Replacing the long-range repulsion in an acyclic C₁₂H₁₄ non-Kekulé diradical by a short-range lower bound

The molecule is C₁₂H₁₄, with the SMILES [CH2]C([CH2])=C(C=C)C=C(C=C)C=C. Its 12 carbons, numbered in that order, have one π orbital each, and the 11 bonds are 1–2–3, 4–5–6, 7–8–9–10, 11–12, 2–4, 4–7 and 8–11. The Hamiltonian is H = −t Σ hᵢⱼ + U Σ nᵢ↑nᵢ↓ + Σ Vᵢⱼ(nᵢ − 1)(nⱼ − 1), where hᵢⱼ = Σσ (c†ᵢσ cⱼσ + h.c.) hops along a bond. Here t = 2.4 eV and U = 11.26 eV. The geometry is idealized as flat, with bonds of 1.4 Å and 120° angles; 1–2–4–5, 7–4–5–6, 2–4–7–8, 4–7–8–9, 11–8–9–10 and 7–8–11–12 are trans. The last sum has each pair of atoms once. At r Å apart, Vᵢⱼ is Ohno's form U/√(1 + (Ur/14.4)²) rounded to 0.01 eV, which at the shortest distances gives 7.59 eV at 1.40 Å, 5.25 eV at 2.425 Å and 4.68 eV at 2.80 Å.

E₀ is the lowest energy of this finite Pariser–Parr–Pople model with 12 π electrons. How much of the repulsion can a short-range model keep, while staying below it as an operator?

Bounds are rounded outwards (lower ones down, upper ones up), and the uniform repulsion W is rounded down. Errors come from the printed numbers.

Up to one-body terms the repulsion is ½Σᵢⱼ Vᵢⱼnᵢnⱼ, with Vᵢᵢ = U. Some of its rows are:
atom 1: 11.26, 7.59, 5.25, 5.25, 3.67, 3.28, 4.68, 3.28, 2.77, 2.87, 2.77, 2.20
atom 2: 7.59, 11.26, 7.59, 7.59, 5.25, 4.68, 5.25, 3.67, 2.87, 2.77, 3.28, 2.51
atom 3: 5.25, 7.59, 11.26, 5.25, 4.68, 5.25, 3.67, 2.87, 2.31, 2.20, 2.77, 2.20
atom 4: 5.25, 7.59, 5.25, 11.26, 7.59, 5.25, 7.59, 5.25, 3.67, 3.28, 4.68, 3.28
atom 5: 3.67, 5.25, 4.68, 7.59, 11.26, 7.59, 5.25, 4.68, 3.28, 2.77, 5.25, 3.67
atom 6: 3.28, 4.68, 5.25, 5.25, 7.59, 11.26, 3.67, 3.28, 2.51, 2.20, 3.67, 2.87

Put xᵢ = nᵢ − 1, so that Σxᵢ = 0; all eigenvalues below are on such neutral vectors. If V − W is positive semidefinite on them, dropping ½x·(V − W)x can only lower the energy. This is Onsager's argument, and it leaves the repulsion W and a one-body potential. The simpler model's ground state, tried in the full H, also gives an upper bound. A uniform on-site W can be as large as V's least eigenvalue, 1.759 eV, whose charge pattern is (0.15, −0.40, 0.11, 0.54, −0.24, 0.07, −0.42, 0.42, −0.22, 0.10, −0.19, 0.08). With W = 1.75 eV, the dropped term's mean in H's numerical ground state is spread over V's eigenvectors as follows.

eigenvalue v | ⟨x²⟩ along it | ½(v − 1.75)⟨x²⟩
1.759 | 0.6694 | 0.003
2.025 | 0.6107 | 0.084
2.712 | 0.5777 | 0.278
3.372 | 0.5792 | 0.470
3.819 | 0.4874 | 0.504
4.826 | 0.3557 | 0.547
5.575 | 0.2580 | 0.493
8.964 | 0.1843 | 0.665
9.311 | 0.0935 | 0.353
12.175 | 0.0817 | 0.426
20.036 | 0.0469 | 0.429

A small semidefinite program then chooses, for each of three ranges, a W that is positive semidefinite on neutral vectors and makes that mean nearly least, and V − W ⪰ 0 is checked exactly after rounding. The longest-ranged W is not shown. The table has each entry where some W isn't 0.

atom or pair | V | W on-site | W up to one bond
1 | 11.26 | 4.74 | 4.76
2 | 11.26 | 1.01 | 4.45
3 | 11.26 | 4.32 | 4.75
4 | 11.26 | 1.40 | 4.35
5 | 11.26 | 1.89 | 3.94
6 | 11.26 | 3.67 | 4.95
7 | 11.26 | 2.16 | 4.08
8 | 11.26 | 1.36 | 3.41
9 | 11.26 | 0.87 | 4.62
10 | 11.26 | 4.96 | 6.16
11 | 11.26 | 1.45 | 3.61
12 | 11.26 | 4.74 | 6.22
1–2 | 7.59 | 0 | 1.42
2–3 | 7.59 | 0 | 1.87
2–4 | 7.59 | 0 | 1.33
4–5 | 7.59 | 0 | 1.36
4–7 | 7.59 | 0 | 1.29
5–6 | 7.59 | 0 | 1.39
7–8 | 7.59 | 0 | 0.93
8–9 | 7.59 | 0 | 1.04
8–11 | 7.59 | 0 | 0.79
9–10 | 7.59 | 0 | 2.03
11–12 | 7.59 | 0 | 1.78

Each interacting model's energy is certified by Barta's inequality in Lieb's cone of spin-reflection-positive states, in about 5.0 s. The best determinant found, with Sᶻ = 1, gives −21.990 eV, which is 1.419 eV above the last row's upper bound. Errors are measured from that bound, as shares of this correlation energy.

W | largest eigenvalue of V − W | dropped term's mean in H's state | Σ⟨nᵢ↑nᵢ↓⟩ in the simpler model | E₀ ≥ | E₀ ≤ | lower bound's error
none (Hartree) | 20.04 | 7.704 | degenerate | −33.112 | – | 684%
uniform on-site | 18.29 | 4.252 | 2.46 | −28.504 | −22.311 | 359%
on-site | 17.52 | 2.845 | 2.24 | −26.764 | −22.750 | 236%
up to one bond | 13.01 | 1.474 | 2.13 | −25.035 | −23.223 | 115%
up to two bonds | 8.64 | 1.010 | 2.08 | −24.498 | −23.318 | 77%
all of V | 0.00 | 0.000 | 1.97 | −23.410 | −23.409 | –

Cutting V off in the fluctuations x, while keeping the one-body potential, isn't safe. Taking U alone or U and the bonds' Vᵢⱼ as W leaves least eigenvalues of −9.50 and −11.49 eV in V − W, and gives energies of about −13.441 and −25.752 eV, the first of which is above E₀.